A sum of squares for a Heisenberg magnet on a graph of six sites and six bonds

Site i has spin sᵢ and spin vector Sᵢ (ħ = 1). Enclose the lowest eigenvalue E₀ of
  (a) H = S₁·S₂ + 2S₂·S₃ + 3S₃·S₄ + 2S₃·S₅ + 2S₃·S₆ + S₅·S₆, with all spins 1/2
  (b) H = S₁·S₂ + 3S₂·S₃ + S₃·S₄ + S₃·S₅ + S₃·S₆ + S₅·S₆, with all spins 1/2
  (c) H = 3S₁·S₂ + 3S₂·S₃ + 4S₃·S₄ + 4S₃·S₅ + 4S₃·S₆ + S₅·S₆, with all spins 1/2

Bounds are rounded outwards (lower ones down, upper ones up). Percentages come from the rounded numbers as printed.

(a) The aim is to write the energy as a constant plus squares A†A, whose means cannot be negative. Write [i j] for 4Sᵢ·Sⱼ. For spins ½, [i j]² = 3 − 2[i j] and [i j][j k] + [j k][i j] = 2[i k]. H is unchanged by the site permutation (5 6). Average the ground state over the group that this generates, and write ≃ between operators that then have equal means. Let K = 4H ≃ [1 2] + 2[2 3] + 3[3 4] + 4[3 5] + [5 6], and take
  A₁ = 1 − [4 5] − [4 6]
    A₁² = 7 − 4[4 5] − 4[4 6] + 2[5 6] ≃ 7 − 8[4 5] + 2[5 6]
  A₂ = 5 + [1 2] + [2 3]
    A₂² = 31 + 8[1 2] + 8[2 3] + 2[1 3]
  A₃ = [2 5] + [2 6]
    A₃² = 6 − 2[2 5] + 2[5 6] − 2[2 6] ≃ 6 − 4[2 5] + 2[5 6]
  A₄ = 11 + [2 3] + 3[3 4] + 2[3 5] + 2[3 6]
    A₄² = 175 + 20[2 3] + 48[3 4] + 36[3 5] + 36[3 6] + 6[2 4] + 4[2 5] + 4[2 6] + 12[4 5] + 12[4 6] + 8[5 6] ≃ 175 + 20[2 3] + 48[3 4] + 72[3 5] + 6[2 4] + 8[2 5] + 24[4 5] + 8[5 6]
Let W = 3A₁² + 2A₂² + 2A₃² + A₄², and compare it with the energy term by term:
operator | coefficient in W | in 18K
[1 2] | 2·8 = 16 | 18
[2 3] | 2·8 + 20 = 36 | 36
[3 4] | 48 | 54
[3 5] | 72 | 72
[5 6] | 3·2 + 2·2 + 8 = 18 | 18
[4 5] | 3·(−8) + 24 = 0 | 0
[1 3] | 2·2 = 4 | 0
[2 5] | 2·(−4) + 8 = 0 | 0
[2 4] | 6 | 0
1 | 3·7 + 2·31 + 2·6 + 175 = 270 | 0
So 18K ≃ W − 270 + 2[1 2] + 6[3 4] − 4[1 3] − 6[2 4]. As ⟨W⟩ ≥ 0 and each bracket is −3 or 1, 4E₀ ≥ (−270 − 6 − 18 − 4 − 6)/18 = −152/9 ≥ −16.8889.

For an upper bound, take 3a − b, where a = (1,2)(3,4)(5,6), b = (1,4)(2,3)(5,6) are products of singlets (↑↓ − ↓↑)/√2. Between two of them, Sᵢ·Sⱼ is −3/4 or 3/4 times the overlap if their bonds link i to j in an odd or even number of steps, and otherwise 0. So
  ⟨a|H|a⟩ = (3/4)(−1 − 3 − 1) = −15/4
  ⟨a|b⟩ = −1/2, ⟨a|H|b⟩ = (−3/8)(−1 − 2 − 3 − 1) = 21/8
  ⟨b|H|b⟩ = (3/4)(−2 − 1) = −9/4
and ⟨H⟩ = [9·(−15/4) − 6·(21/8) − 9/4]/[9 − 6·(−1/2) + 1] = −207/52 ≤ −3.9807.

Hence −4.2223 ≤ E₀ ≤ −3.9807, a gap of 6.1% of the trial energy's depth below the spectrum's mean (at 0). Numerically (uncertified) E₀ ≈ −3.9821, so the lower bound has over 99% of the slack.

(b) Average as before. Let K = 4H ≃ [1 2] + 3[2 3] + [3 4] + 2[3 5] + [5 6], and take
  A₁ = 3 + [3 5] + [3 6] + [5 6]
    A₁² = 18 + 6[3 5] + 6[3 6] + 6[5 6] ≃ 18 + 12[3 5] + 6[5 6]
  A₂ = 7 + [1 2] + 2[2 3]
    A₂² = 64 + 12[1 2] + 20[2 3] + 4[1 3]
  A₃ = 11 + 3[2 3] + 2[3 4]
    A₃² = 160 + 48[2 3] + 36[3 4] + 12[2 4]
Let W = 6A₁² + 3A₂² + A₃²:
operator | in W | in 36K
[1 2] | 3·12 = 36 | 36
[2 3] | 3·20 + 48 = 108 | 108
[3 4] | 36 | 36
[3 5] | 6·12 = 72 | 72
[5 6] | 6·6 = 36 | 36
[1 3] | 3·4 = 12 | 0
[2 4] | 12 | 0
1 | 6·18 + 3·64 + 160 = 460 | 0
So 36K ≃ W − 460 − 12[1 3] − 12[2 4]. Thus 4E₀ ≥ (−460 − 12 − 12)/36 = −121/9 ≥ −13.4445.

For an upper bound, take −a + 2b, where a = (1,2)(3,4)(5,6), b = (1,4)(2,3)(5,6). So
  ⟨a|H|a⟩ = (3/4)(−1 − 1 − 1) = −9/4
  ⟨a|b⟩ = −1/2, ⟨a|H|b⟩ = (−3/8)(−1 − 3 − 1 − 1) = 9/4
  ⟨b|H|b⟩ = (3/4)(−3 − 1) = −3
and ⟨H⟩ = [−9/4 − 4·(9/4) + 4·(−3)]/[1 − 4·(−1/2) + 4] = −93/28 ≤ −3.3214.

Hence −3.3612 ≤ E₀ ≤ −3.3214, a gap of 1.2% of the trial energy's depth below the spectrum's mean (at 0). Numerically E₀ ≈ −3.3229, so the lower bound has 96% of the slack.

(c) Average as before. Let K = 4H ≃ 3[1 2] + 3[2 3] + 4[3 4] + 8[3 5] + [5 6], and take
  A₁ = 10 + [2 3] + 2[3 4] + 2[3 5] + 2[3 6]
    A₁² = 139 + 18[2 3] + 32[3 4] + 32[3 5] + 32[3 6] + 4[2 4] + 4[2 5] + 4[2 6] + 8[4 5] + 8[4 6] + 8[5 6] ≃ 139 + 18[2 3] + 32[3 4] + 64[3 5] + 4[2 4] + 8[2 5] + 16[4 5] + 8[5 6]
  A₂ = [1 3] + [2 3]
    A₂² = 6 − 2[1 3] + 2[1 2] − 2[2 3]
  A₃ = 1 − [4 5]
    A₃² = 4 − 4[4 5]
  A₄ = 10 + 3[1 2] + [2 3]
    A₄² = 130 + 42[1 2] + 18[2 3] + 6[1 3]
Let W = 2A₁² + 3A₂² + 8A₃² + A₄²:
operator | in W | in 16K
[1 2] | 3·2 + 42 = 48 | 48
[2 3] | 2·18 + 3·(−2) + 18 = 48 | 48
[3 4] | 2·32 = 64 | 64
[3 5] | 2·64 = 128 | 128
[5 6] | 2·8 = 16 | 16
[2 4] | 2·4 = 8 | 0
[2 5] | 2·8 = 16 | 0
[4 5] | 2·16 + 8·(−4) = 0 | 0
[1 3] | 3·(−2) + 6 = 0 | 0
1 | 2·139 + 3·6 + 8·4 + 130 = 458 | 0
So 16K ≃ W − 458 − 8[2 4] − 16[2 5]. Thus 4E₀ ≥ (−458 − 8 − 16)/16 = −241/8 = −30.125.

For an upper bound, take the state with
  S₄ + S₅ + S₆ (spin 3/2) and S₃ coupled to spin 1 up, with scalar product −5/4 and ⟨S₃ᶻ⟩ = −1/4, ⟨S₄ᶻ⟩ = ⟨S₅ᶻ⟩ = ⟨S₆ᶻ⟩ = 5/12
  the singlet S₁·S₂ = −3/4
In a group of sites at its largest spin p, Sᵢ acts as sᵢ/p times the group's spin, and an inner bond gives sᵢsⱼ. The moments follow from a rule: if spins p and q are coupled to total spin S with Sᶻ = S, the first has the mean z component [S(S+1) + p(p+1) − q(q+1)]/(2S + 2). A bond between separate factors of the state gives ⟨Sᵢᶻ⟩⟨Sⱼᶻ⟩. This gives ⟨H⟩ = 3·(−3/4) + 4·(−5/12) + 4·(−5/12) + 4·(−5/12) + 1/4 = −7.

Hence −7.5313 ≤ E₀ ≤ −7, a gap of 7.6% of the trial energy's depth below the spectrum's mean (at 0). Numerically E₀ ≈ −7.2500, so the lower bound has 53% of the slack.